Bounds on the magnetization of the Hubbard model on the frustrated diamond chain at n = 1/2

Spin-½ electrons move on an infinite one-dimensional lattice with sites A, B and C in each cell. Each cell's bonds, with the far end's cell offset in brackets, are of two types:
  α (sides): A–B, A–C, B–A(1), C–A(1)
  β (short diagonals): B–C
Coordination numbers are 4 for A, and 3 for B and C.

  H = −Σ_bonds t T_ij + Σ_sites U d_i,

with T_ij = Σ_σ (c†_iσ c_jσ + h.c.), n_i = n_i↑ + n_i↓ and d_i = n_i↑ n_i↓. Here t = 1 and U = 6. There are n = 1/2 electrons per site, or 3/2 per cell. Let m be twice the total Sᶻ per site, and e(m) the lowest energy per site at that m. How large can m be in a ground state, with and without a field term −b m?

Bounds are rounded outwards (lower ones down, upper ones up), the lines' intercepts down and trial values Φ up. Percentages come from the printed numbers, and the percentage of saturation is rounded up.

Lower bounds come from Anderson's argument. In a symmetry-averaged state equivalent terms have equal means, so one cell of H − μ Σ n_i − 2bSᶻ has the same mean as any cluster operator h with the same total coefficient for each type of term. That mean is at least the lowest level of h over all particle numbers. The equivalent sites are B ~ C. The coefficients are optimized on the sites A0 B0 C0 A1, and then on A0 B0 C0 A1 B1 C1 A2 B2, there with T_ij and S_i·S_j allowed on further pairs (S_i the spin at i), in 40 s a point. Sites are named by position, so B1 is site B of cell 1. Upper bounds are from matrix-product states of bond dimension up to 56. The gap between the two is given relative to the energy 1.157 that the lowest trial state gains over uncorrelated sites, filled at random so as to minimize just the on-site terms. These have energy 0.

At m = 1/18, with sites numbered from 1 as listed, the coefficients on four sites, at μ = −0.826 and b = 1.248, round to
  h = −4(T_12 + T_13 + T_24 + T_34)/4 − T_23 + 6(d_1 + d_4)/2 + 12(d_2 + d_3)/2 + 0.826(n_1 + n_4)/2 + 1.652(n_2 + n_3)/2 − 2.496(Sᶻ_1 + Sᶻ_4)/2 − 4.992(Sᶻ_2 + Sᶻ_3)/2.
With 0, 1, 2, … electrons the lowest levels are about 0.00, −2.91, −3.117, −2.72, −1.27, 1.78, 5.82, 13.88, 22.96. The proved minimum gives e ≥ [−3.1175 − 0.826 × 1.5 + 1.248 × 1/6]/3 ≥ −1.383.

At m = 7/18, the coefficients on four sites, at μ = −0.33 and b = 1.33, round to
  h = −4(T_12 + T_13 + T_24 + T_34)/4 − T_23 + 6(d_1 + d_4)/2 + 12(d_2 + d_3)/2 + 0.33(n_1 + n_4)/2 + 0.66(n_2 + n_3)/2 − 2.66(Sᶻ_1 + Sᶻ_4)/2 − 5.32(Sᶻ_2 + Sᶻ_3)/2.
The levels are about 0.00, −3.39, −3.886, −3.886, −3.00, −0.20, 3.63, 11.32, 19.98. The proved minimum gives e ≥ [−3.8861 − 0.33 × 1.5 + 1.33 × 7/6]/3 ≥ −0.944. A separate certificate, not shown, has less rounded coefficients, and its own minimum over all particle numbers gives −0.943.

The table's other lower bounds, including all those on 8 sites, come from separate certificates that are not shown. Unless stated otherwise, what follows uses the better lower bound in each row. Full polarization is m = 1/2. Each certificate holds at every m, as a line of slope b below e(m).
m | lower bound, 4 sites | lower bound, 8 sites | upper bound | gap | the better bound's line
0 | −1.430 | −1.201 | −1.157 | 3.8% | −1.201
1/18 | −1.383 | −1.199 | −1.151 | 4.1% | −1.206 + 0.124m
1/6 | −1.238 | −1.149 | −1.112 | 3.2% | −1.288 + 0.833m
5/18 | −1.091 | −1.026 | −0.992 | 2.9% | −1.381 + 1.278m
1/3 | −1.017 | −0.953 | −0.922 | 2.7% | −1.402 + 1.345m
7/18 | −0.943 | −0.878 | −0.848 | 2.6% | −1.409 + 1.364m
1/2 | −0.796 | −0.725 | −0.698 | 2.3% | –
At full polarization any large enough b will do, so no line is listed.

Without a field, no line may lie above a trial energy at the ground state's m. Here the state with m = 0 reaches −1.157, so m ≤ (−1.157 + 1.288)/0.833 ≤ 0.16. That is 32% of saturation at most. By convexity and spin reversal e(0) is the minimum, so full polarization costs at least −0.725 + 1.157 = 0.432 and at most −0.698 + 1.201 = 0.503 per site. To beat the state with m = 5/18, saturation needs b ≥ (−0.725 + 0.992)/(2/9) ≥ 1.201.

In a field, m minimizes e − bm. A line a + sm and a trial value Φ of e − bm then require a + (s − b)m ≤ Φ.
  At b = 0.3 the state with m = 1/18 reaches −1.167, so m ≤ (−1.167 + 1.381)/(1.278 − 0.3) ≤ 0.22.
  At b = 0.5 the state with m = 1/6 reaches −1.195, so m ≤ (−1.195 + 1.381)/(1.278 − 0.5) ≤ 0.24.
  At b = 0.8 the state with m = 1/6 reaches −1.245, so m ≥ (−1.245 + 1.206)/(0.124 − 0.8) ≥ 0.05 and m ≤ (−1.245 + 1.381)/(1.278 − 0.8) ≤ 0.29.
  At b = 1.1 the state with m = 5/18 reaches −1.297, so m ≥ (−1.297 + 1.206)/(0.124 − 1.1) ≥ 0.09 and m ≤ (−1.297 + 1.409)/(1.364 − 1.1) ≤ 0.43.

Convexity also brackets the field that holds a given m between chords (lower limits under 0.01 are left out):
  m = 1/18: b ≤ (−1.112 + 1.199)/(1/9) ≤ 0.79
  m = 1/6: b ≥ (−1.149 + 1.157)/(1/6) ≥ 0.04 and b ≤ (−0.698 + 1.149)/(1/3) ≤ 1.36
  m = 5/18: b ≥ (−1.026 + 1.112)/(1/9) ≥ 0.77 and b ≤ (−0.698 + 1.026)/(2/9) ≤ 1.48
  m = 1/3: b ≥ (−0.953 + 1.112)/(1/6) ≥ 0.95 and b ≤ (−0.698 + 0.953)/(1/6) ≤ 1.53
  m = 7/18: b ≥ (−0.878 + 1.112)/(2/9) ≥ 1.05 and b ≤ (−0.698 + 0.878)/(1/9) ≤ 1.62